Choosing moments to bound the energy of a seven-site cluster with 11 bonds in the attractive Hubbard model

The seven sites have one orbital each, and the 11 bonds are 1–2–3–4–5, 1–4, 1–5, 1–7, 2–4, 2–5, 3–5 and 3–6. The Hamiltonian is H = −t Σ hᵢⱼ + U Σ nᵢ↑nᵢ↓, where hᵢⱼ = Σσ (c†ᵢσ cⱼσ + h.c.) hops along a bond. Here t = 1 and U = −2, so energies are in units of t.

E₀ is the lowest energy of this finite lattice model with eight electrons. Which of 10 families of constraints raise a lower bound on it most cheaply?

Bounds are rounded outwards (lower ones down, upper ones up, after a tiny safety margin that can shift even round values), and in the table of candidates, shares between 1.5% and 2% are rounded down. Unless stated otherwise, gaps and percentages come from the printed numbers.

The one-electron levels are −3.732, −1, −0.268, 1 (three times) and 2, so eight free electrons leave an open shell, with two in the three orbitals at 1, at a total of −8.00. With the interaction, the best determinant found gives E₀ ≤ −13.846, and a Lanczos vector of spin 0 over 1225 determinants gives E₀ ≤ −14.029. Their difference, 0.183, serves as the correlation energy.

A ground state makes the matrix ⟨A†B⟩ positive semidefinite for A, B in any list of operators, and has ⟨A†(Σnᵢ − 8)⟩ = 0, so the least ⟨H⟩ under these conditions is a lower bound. The first list has 1, cᵢσ, nᵢ, nᵢ↑nᵢ↓, cᵢ↑cᵢ↓, the spins Sᵢ and their adjoints. Averaging over spin rotations and the 12 permutations of the sites that preserve H leaves 52 unknown moments, and the bound is −16.001, which up to rounding is the free value plus U for four pairs. No state has the optimal moments found. They make site 1 empty, single and double with probabilities p₀ = 0.496, p₁ = 0.000 and p₂ = 0.504, for which Cauchy–Schwarz limits √(⟨h₁₂⟩² + ⟨h₁₄⟩² + ⟨h₁₅⟩² + ⟨h₁₇⟩²) to √(8p₁)(√p₀ + √p₂) = 0.00, yet they have √(0.615² + 0.615² + 0.615² + 1.368²) = 1.73.

At site 1 the equations of motion are
  [c₁↑, H] = −c₂↑ − c₄↑ − c₅↑ − c₇↑ − 2n₁↓c₁↑,
  [n₁↓c₁↑, H] = −2n₁↓c₁↑ − (n₁↓c₂↑ − S⁻₁c₂↓ + c†₂↓c₁↑c₁↓) − (n₁↓c₄↑ − S⁻₁c₄↓ + c†₄↓c₁↑c₁↓) − (n₁↓c₅↑ − S⁻₁c₅↓ + c†₅↓c₁↑c₁↓) − (n₁↓c₇↑ − S⁻₁c₇↓ + c†₇↓c₁↑c₁↓).
They suggest some of these 10 candidates, each taken together with adjoints, spin-rotated images and i ↔ j:
- Hubbard operators: nᵢ↓cᵢ↑ on the 7 sites
- bond hops: c†ᵢσ cⱼσ′ on the 11 bonds
- spin-dressed electrons: Sᶻᵢcⱼ↑ + S⁻ᵢcⱼ↓ on the 11 bonds
- pair-dressed holes: c†ⱼ↓cᵢ↑cᵢ↓ on the 11 bonds
- electron triples: cᵢ↑cᵢ↓cⱼ↑ on the 11 bonds
- distant charge dressings: nᵢcₖ↑ on the 7 pairs i, k two bonds apart
- distant pairs: cᵢσ cₖσ′ on the 7 pairs i, k two bonds apart
- three-site operators: the spin-½ parts of c†cc, one factor per site, on the 16 connected triples
- four-site density matrices: ρ ⪰ 0 on the 17 connected sets of four
- stationarity conditions: ⟨[H, A†B]⟩ = 0, true of any eigenstate, for A and B of the form cᵢ↑ or nᵢ↓cᵢ↑

Each round tries every candidate left. The table gives the share of the remaining gap that it closes, and in brackets the moments that it adds. Of those that close at least 2% and a third of the round's largest share, the best per added moment is kept. A row ends when its family is kept. We stop after six rounds. Figures for sets whose bounds aren't printed use unrounded values.

candidate | round 1 | round 2 | round 3 | round 4 | round 5 | round 6
Hubbard operators | 79% (18)
bond hops | 80% (58) | 57% (53)
spin-dressed electrons | 49% (54) | 50% (59) | 38% (48) | 36% (68) | 43% (65)
pair-dressed holes | 0% (49) | 24% (61) | 44% (48)
electron triples | 0% (48) | 0% (42) | 16% (31) | 31% (13)
distant charge dressings | 0% (29) | 7% (35) | 16% (28) | 31% (57) | 28% (57) | 43% (81)
distant pairs | 0% (17) | 0% (14) | 7% (8) | 1.6% (5) | 0% (5) | 0% (5)
three-site operators | 0% (239) | 28% (288) | 57% (245) | 63% (292) | 69% (286) | 87% (289)
four-site density matrices | 83% (1620) | 91% (1604) | 85% (1558) | 84% (1517) | 78% (1507) | 88% (1453)
stationarity conditions | 0% (19) | 1% (14) | 15% (10) | 22% (9) | 12% (9) | 9% (9)

round | added | moments | largest block | seconds for the kept set | E₀ ≥ | gap/correlation energy
1 | Hubbard operators | 70 | 8 | 0.04 | −14.448 | 229%
2 | bond hops | 123 | 17 | 0.07 | −14.210 | 99%
3 | pair-dressed holes | 171 | 17 | 0.1 | −14.131 | 56%
4 | electron triples | 184 | 17 | 0.1 | −14.099 | 38%
5 | spin-dressed electrons | 249 | 26 | 0.2 | −14.069 | 22%
6 | distant charge dressings | 330 | 31 | 0.4 | −14.052 | 13%

The three-site operators work together with the Hubbard operators: they raise the bound by under 0.001 in round 1, but by 0.118 in round 2. Once the Hubbard operators are in, the gain from four-site density matrices falls from 1.629 to 0.379. Leaving one family out of the final set multiplies its gap by 2.9 (Hubbard operators), 1.75 (bond hops), 3.1 (pair-dressed holes), 1.59 (electron triples), 2.2 (spin-dressed electrons) and 1.74 (distant charge dressings).

Here are some uncertified moments of the optima found, beside the symmetry-averaged trial state's. Some spin correlations are left out.

moment | round 1 | round 2 | round 6 | trial state
⟨n₁⟩ | 1.074 | 1.135 | 1.306 | 1.357
⟨n₂⟩ | 0.813 | 0.762 | 0.558 | 0.497
⟨n₆⟩ | 1.706 | 1.722 | 1.857 | 1.897
⟨n₁↑n₁↓⟩ | 0.408 | 0.436 | 0.504 | 0.525
⟨n₂↑n₂↓⟩ | 0.318 | 0.264 | 0.137 | 0.097
⟨n₆↑n₆↓⟩ | 0.782 | 0.805 | 0.882 | 0.910
⟨h₁₂⟩ | 0.643 | 0.650 | 0.663 | 0.674
⟨h₁₇⟩ | 0.956 | 0.842 | 0.579 | 0.490
⟨h₂₄⟩ | 0.671 | 0.692 | 0.849 | 0.894
⟨S₁·S₂⟩ | – | – | −0.040 | −0.041
⟨S₁·S₇⟩ | – | – | −0.042 | −0.030
⟨S₂·S₄⟩ | – | – | −0.061 | −0.067

The mean occupations per one-electron orbital, each rounded on its own, are:

level | round 1 | round 2 | round 6 | trial state
−3.732 | 1.993 | 1.979 | 1.979 | 1.980
−1.000 | 1.972 | 1.956 | 1.974 | 1.980
−0.268 | 1.953 | 1.915 | 1.962 | 1.962
1.000 | 0.670 | 0.701 | 0.657 | 0.656
2.000 | 0.070 | 0.047 | 0.114 | 0.111

With the multipliers checked in interval arithmetic, the families kept give −14.052 ≤ E₀ ≤ −14.029. For other values of U, here is the bracket with the first list and Hubbard operators, and the share of it that one more family closes.

U | −8 | 1 | 2 | 4 | 8 | 16
E₀ ≤ | −34.954 | −6.099 | −4.399 | −1.469 | 3.374 | 11.871
E₀ ≥ | −35.828 | −6.387 | −4.890 | −2.293 | 2.179 | 10.486
bond hops | 37% | 50% | 39% | 32% | 29% | 25%
spin-dressed electrons | 30% | 87% | 81% | 77% | 78% | 80%
pair-dressed holes | 25% | 10% | 8% | 11% | 6% | 2%
electron triples | 0% | 0% | 0% | 2% | 12% | 33%
distant charge dressings | 4% | 2% | 1% | 1% | 1% | 1%
distant pairs | 0% | 0% | 0% | 0% | 0% | 0%
three-site operators | 20% | 10% | 8% | 8% | 6% | 5%
four-site density matrices | 94% | 87% | 83% | 82% | 86% | 92%
stationarity conditions | 2% | 0.2% | 1% | 2% | 2% | 1%